Anticommuting sets for a cluster–Ising model on a triangle with a tail

Each site has a spin ½ with Pauli matrices X, Y, Z, and a string is a product of these. Enclose the lowest eigenvalue E₀ of
  (a) H = −X₁Z₂Z₃ − 4Z₁X₂Z₃ − 4Z₁Z₂X₃Z₄ − Z₃X₄ + 2X₁X₂ + 3X₁X₃ + 2X₂X₃ + 2X₃X₄
  (b) H = −X₁Z₂Z₃ − Z₁X₂Z₃ − Z₁Z₂X₃Z₄ − Z₃X₄ − 4X₁X₂ − X₁X₃ − X₂X₃ − 4X₃X₄

Bounds are rounded outwards (lower ones down, upper ones up). Percentages come from the rounded numbers as printed.

(a) Giving each term its own lowest eigenvalue, E₀ ≥ −19. These terms anticommute:
  X₁Z₂Z₃ with X₁X₂, X₁X₃, X₃X₄
  Z₁X₂Z₃ with X₁X₂, X₂X₃, X₃X₄
  Z₁Z₂X₃Z₄ with X₁X₃, X₂X₃, X₃X₄
  Z₃X₄ with X₁X₃, X₂X₃, X₃X₄
A sum Σ aP of mutually anticommuting strings squares to Σ a², so it is at least −√(Σ a²). Splitting the terms into such groups,
  2X₁X₂ − 4Z₁X₂Z₃ ≥ −√(4 + 16) = −2√5
  3X₁X₃ − 4Z₁Z₂X₃Z₄ ≥ −√(9 + 16) = −5
  2X₂X₃ − Z₃X₄ ≥ −√(4 + 1) = −√5
  −X₁Z₂Z₃ + 2X₃X₄ ≥ −√(1 + 4) = −√5
and E₀ ≥ −5 − 4√5 ≥ −13.9443.

Putting a = ⟨P⟩ gives Σ⟨P⟩² ≤ 1 on any such set. These inequalities can be added with weights, even where the sets overlap. The weighted sets
  3 × {Z₁X₂Z₃, X₁X₂}
  4 × {Z₁X₂Z₃, X₂X₃}
  1 × {X₁Z₂Z₃, X₁X₂}
  1 × {X₁Z₂Z₃, X₃X₄}
  2 × {Z₃X₄, X₃X₄}
  6 × {Z₁Z₂X₃Z₄, X₁X₃}
  1 × {Z₁Z₂X₃Z₄, X₃X₄}
add up to 2⟨X₁Z₂Z₃⟩² + 7⟨Z₁X₂Z₃⟩² + 7⟨Z₁Z₂X₃Z₄⟩² + 2⟨Z₃X₄⟩² + 4⟨X₁X₂⟩² + 6⟨X₁X₃⟩² + 4⟨X₂X₃⟩² + 4⟨X₃X₄⟩² ≤ 18. By Cauchy–Schwarz, with each squared coupling divided by its coefficient in that sum,
  ⟨H⟩² ≤ 18·(1/2 + 16/7 + 16/7 + 1/2 + 4/4 + 9/6 + 4/4 + 4/4) = 1269/7,
so E₀ ≥ −13.4643.

For an upper bound, start from the state with Z₁X₂Z₃ = X₁Z₂Z₃ = Z₃X₄ = Z₁Z₂X₃Z₄ = 1. With c = cos θ and s = sin θ, U = exp(iθG/2) has U†PU = cP + i·sPG if P anticommutes with G. Apply U in turn for
  G = Z₂Y₃, c₁ = 15/17, s₁ = 8/17
  G = Y₂Z₃, c₂ = 24/25, s₂ = 7/25
  G = Z₁X₂Y₃X₄, c₃ = 40/41, s₃ = 9/41
Only products of the fixed strings have nonzero means in the starting state, so ⟨X₁Z₂Z₃⟩ = c₁c₂c₃ = 576/697, ⟨Z₁X₂Z₃⟩ = c₂c₃ = 192/205, ⟨Z₁Z₂X₃Z₄⟩ = ⟨Z₃X₄⟩ = c₁c₃ = 600/697, ⟨X₁X₂⟩ = −c₁s₂c₃ = −168/697, ⟨X₁X₃⟩ = −s₁c₂ = −192/425, ⟨X₂X₃⟩ = 0, ⟨X₃X₄⟩ = −c₂s₃ = −216/1025. This gives ⟨H⟩ = −576/697 − 4·(192/205) − 4·(600/697) − 600/697 + 2·(−168/697) + 3·(−192/425) + 2·(−216/1025) ≤ −11.1357.

Hence −13.4643 ≤ E₀ ≤ −11.1357, a gap of 21% of the trial energy's depth below the spectrum's mean (at 0). Numerically (uncertified) E₀ ≈ −11.2305, so the lower bound has 96% of the slack. In the numerical ground state the sets have Σ⟨P⟩² ≈ 0.91, 0.88, 0.79, 0.80, 0.85, 0.93, 0.85. Equality in the bound would need, among other things, ⟨X₂X₃⟩ ≈ −0.67, ⟨X₁X₂⟩ ≈ −0.67 and ⟨X₁X₃⟩ ≈ −0.67, where that state has −0.09, −0.20 and −0.38.

(b) Term by term, E₀ ≥ −14. Grouping the terms,
  −4X₁X₂ − Z₁X₂Z₃ ≥ −√(16 + 1) = −√17
  −X₁X₃ − X₁Z₂Z₃ ≥ −√(1 + 1) = −√2
  −X₂X₃ − Z₃X₄ ≥ −√(1 + 1) = −√2
  −4X₃X₄ − Z₁Z₂X₃Z₄ ≥ −√(16 + 1) = −√17
and E₀ ≥ −2√2 − 2√17 ≥ −11.0747.

The weighted sets
  3 × {Z₁X₂Z₃, X₁X₂}
  2 × {Z₁X₂Z₃, X₂X₃}
  5 × {X₁Z₂Z₃, X₁X₂}
  5 × {Z₃X₄, X₃X₄}
  2 × {Z₁Z₂X₃Z₄, X₁X₃}
  3 × {Z₁Z₂X₃Z₄, X₃X₄}
add up to 5⟨X₁Z₂Z₃⟩² + 5⟨Z₁X₂Z₃⟩² + 5⟨Z₁Z₂X₃Z₄⟩² + 5⟨Z₃X₄⟩² + 8⟨X₁X₂⟩² + 2⟨X₁X₃⟩² + 2⟨X₂X₃⟩² + 8⟨X₃X₄⟩² ≤ 20. By Cauchy–Schwarz,
  ⟨H⟩² ≤ 20·(1/5 + 1/5 + 1/5 + 1/5 + 16/8 + 1/2 + 1/2 + 16/8) = 116,
so E₀ ≥ −2√29 ≥ −10.7704.

For an upper bound, take these blocks side by side (unnormalized, with Z = 1 on ↑):
  |↑⟩ + |↓⟩ on site 1, with ⟨X₁⟩ = 1, ⟨Z₁⟩ = 0
  |↑⟩ + |↓⟩ on site 2, with ⟨X₂⟩ = 1, ⟨Z₂⟩ = 0
  6|↑⟩ + 5|↓⟩ on site 3, with ⟨X₃⟩ = 60/61, ⟨Z₃⟩ = 11/61
  |↑⟩ + |↓⟩ on site 4, with ⟨X₄⟩ = 1, ⟨Z₄⟩ = 0
A term's mean is the product of its parts' means in the blocks. This gives ⟨H⟩ = −11/61 − 4 − 60/61 − 60/61 − 4·(60/61) = −615/61 ≤ −10.0819.

Hence −10.7704 ≤ E₀ ≤ −10.0819, a gap of 6.8% of the trial energy's depth below the spectrum's mean (at 0). Numerically E₀ ≈ −10.4487, so the upper bound has 53% of the slack. In the ground state the sets have Σ⟨P⟩² ≈ 0.98, 0.89, 0.98, 0.98, 0.98, 0.98. Equality in the bound would need, among other things, ⟨X₁Z₂Z₃⟩ ≈ 0.37, ⟨Z₁X₂Z₃⟩ ≈ 0.37 and ⟨Z₁Z₂X₃Z₄⟩ ≈ 0.37, where that state has 0.13, 0.13 and 0.33.